How many s, p, d, f and g electrons does Bi⁷⁺ have?

The bismuth ion Bi⁷⁺ has 76 electrons and a fixed nucleus, with H = Σᵢ(−½∇ᵢ² − 83/rᵢ) + W (continuum, nonrelativistic, atomic units), where W sums 1/rᵢⱼ over 2850 pairs. Let n count the electrons with orbital angular momentum l. Bound ⟨n⟩ in an exact ground state, of energy E.

Bounds are rounded outwards (lower ones down, upper ones up). The gap and percentages come from the printed numbers.

The Hartree–Fock determinant [Xe] 4f¹⁴ 5d⁸ ³F gives E ≤ −20083. So for any number t, a lower bound L on H + tn gives, in the ground state, t⟨n⟩ ≥ L − E ≥ L + 20083. Smearing the 76 electrons to Gaussians of width s lowers their repulsion, and their difference from a screening charge (charges q shaped like exp(−r²/a²)) has a positive Coulomb energy. Dropping that square gives Onsager's inequality W ≥ Σᵢu(rᵢ) − D, with u(r) = maxₛ[Σq erf(r/√(a² + s²))/r − 1/(√(2π)s)] and D = ΣΣqq′/√(π(a² + a′²)). That leaves independent electrons, whose lowest levels we add up. At t = 0, (q, a) = (3.6, 0.025), (14.8, 0.093), (33.3, 0.29), (23.8, 0.76) gives D ≤ 7629.89 (the unrounded sum of self-energies near 207, 940, 1525, 297 and cross terms near 624, 465, 127, 1826, 519, 1099). At a few radii, with one term for each Gaussian and the smeared electron's self-energy last, adding the terms as rounded:

r | best s | u(r) | screened charge 83 − ru
0.01 | 0.013 | 138 + 177 + 129 + 35 − 31 = 448 | 78.5
0.03 | 0.018 | 100 + 171 + 129 + 35 − 22 = 413 | 70.6
0.1 | 0.037 | 35.9 + 124.7 + 123.7 + 35.1 − 10.8 = 308.6 | 52.1
0.3 | 0.088 | 12.0 + 49.3 + 93.1 + 33.4 − 4.5 = 183.3 | 28.0
1 | 0.31 | 3.60 + 14.80 + 33.27 + 21.78 − 1.29 = 72.16 | 10.8
3 | 1.2 | 1.20 + 4.93 + 11.09 + 7.91 − 0.33 = 24.80 | 8.6

Lower bounds on the filled levels of −½∇² − 83/r + u are 1s² −3009.91, 2s² −516.95, 2p⁶ −500.04, 3s² −128.81, 3p⁶ −120.33, 3d¹⁰ −104.06, 4s² −32.84, 4p⁶ −29.01, 4d¹⁰ −21.79, 4f¹⁴ −11.92, 5s² −9.08, 5p⁶ −7.69, 5d⁸ −5.31, so E ≥ −12805.46 − 7629.89 ≥ −20436. That gap, 353 or 1.8% of the upper bound's size, gets divided by t, so t can't be small, while a large t distorts the atom.

The term tn shifts every level of one l by t, so t > 0 bounds the count from below and t < 0 from above. Each time the screening is refitted and the levels are refilled. An l that the determinant leaves empty is only lowered. The table has the best t tried from a round series, and, if that gives information, a smaller and a larger one.

l | t | L | count
s | 200 | −19308 | ≥ 3.8
s | 500 | −18108 | ≥ 3.9
s | 1000 | −17052 | ≥ 3.0
s | −15 | −20687 | ≤ 40.3
s | −30 | −21072 | ≤ 33.0
s | −70 | −22579 | ≤ 35.7
p | 50 | −19640 | ≥ 8.8
p | 100 | −19040 | ≥ 10.4
p | 200 | −18269 | ≥ 9.0
p | −15 | −20904 | ≤ 54.8
p | −30 | −21507 | ≤ 47.5
p | −70 | −23595 | ≤ 50.2
d | 50 | −19690 | ≥ 7.8
d | 100 | −19190 | ≥ 8.9
d | 200 | −18928 | ≥ 5.7
d | −20 | −21145 | ≤ 53.1
d | −50 | −22622 | ≤ 50.8
d | −100 | −25500 | ≤ 54.2
f | 3000 | −20239 | ≥ −0.1 (no information)
f | −15 | −20814 | ≤ 48.8
f | −30 | −21299 | ≤ 40.6
f | −70 | −23106 | ≤ 43.2
g | −15 | −20570 | ≤ 32.5
g | −30 | −20936 | ≤ 28.5
g | −70 | −22532 | ≤ 35.0

With the s levels lowered by 30, (q, a) = (4.5, 0.028), (17.7, 0.11), (34.5, 0.34), (15.7, 3.5) gives D ≤ 6369.06 and, per electron, the lower bounds 1s² −3061.43, 2s² −568.47, 2p⁶ −521.48, 3s² −179.23, 3p⁶ −140.76, 3d¹⁰ −124.71, 4s² −81.24, 5s² −53.04, 4p⁶ −47.40, 6s² −42.25, 4d¹⁰ −40.26, 7s² −37.00, 8s² −34.18, 9s² −32.64, 10s² −31.79, 11s² −31.30, 12s² −30.99, 13s² −30.79, 14s² −30.64, 4f⁸ −30.53, 15s² −30.53, so H + tn ≥ −14702.82 − 6369.06 ≥ −21072. Compared with t = 0, the filling has 2 more in 6s, 2 more in 7s, 2 more in 8s, 2 more in 9s, 2 more in 10s, 2 more in 11s, 2 more in 12s, 2 more in 13s, 2 more in 14s and 2 more in 15s, with 6 fewer in 4f, 6 fewer in 5p and 8 fewer in 5d. Hence the s count is ≤ (−21072 + 20083)/(−30) ≤ 33.0.

With the d levels raised by 100, (q, a) = (3.6, 0.025), (12.2, 0.088), (28.1, 0.24), (31.2, 0.82) gives D ≤ 7028.90 and, per electron, the lower bounds 1s² −3022.93, 2s² −529.44, 2p⁶ −512.71, 3s² −139.35, 3p⁶ −131.00, 4s² −41.10, 4p⁶ −37.27, 4f¹⁴ −20.28, 3d¹⁰ −15.10, 5s² −12.57, 5p⁶ −10.97, 5f¹⁴ −4.66, 6s² −4.65, 6p² −4.10, so H + tn ≥ −12160.14 − 7028.90 ≥ −19190. Compared with t = 0, the filling has 14 more in 5f, 2 more in 6s and 2 more in 6p, with 10 fewer in 4d and 8 fewer in 5d. Hence the d count is ≥ (−19190 + 20083)/100 ≥ 8.9.

With the g levels lowered by 30, (q, a) = (4.5, 0.028), (18.5, 0.11), (29.4, 0.37), (22.2, 1.3) gives D ≤ 6419.62 and, per electron, the lower bounds 1s² −3033.94, 2s² −541.42, 2p⁶ −524.34, 3s² −151.53, 3p⁶ −143.18, 3d¹⁰ −127.42, 4s² −49.41, 4p⁶ −45.62, 4d¹⁰ −38.65, 5g¹⁸ −35.40, 6g¹² −32.20, so H + tn ≥ −14515.74 − 6419.62 ≥ −20936. Compared with t = 0, the filling has 18 more in 5g and 12 more in 6g, with 14 fewer in 4f, 2 fewer in 5s, 6 fewer in 5p and 8 fewer in 5d. Hence the g count is ≤ (−20936 + 20083)/(−30) ≤ 28.5.

Taking the best rows, and that each count lies between 0 and 76:

l | determinant | certified
s | 2 + 2 + 2 + 2 + 2 | 3.9 to 33.0
p | 6 + 6 + 6 + 6 | 10.4 to 47.5
d | 10 + 10 + 8 | 8.9 to 50.8
f | 14 | 0.0 to 40.6
g | 0 | 0.0 to 28.5

The lower bounds account for 23.2 of the 76 electrons, or 31%. The table shows a positive mean count for s, p and d, and leaves that open for f and g.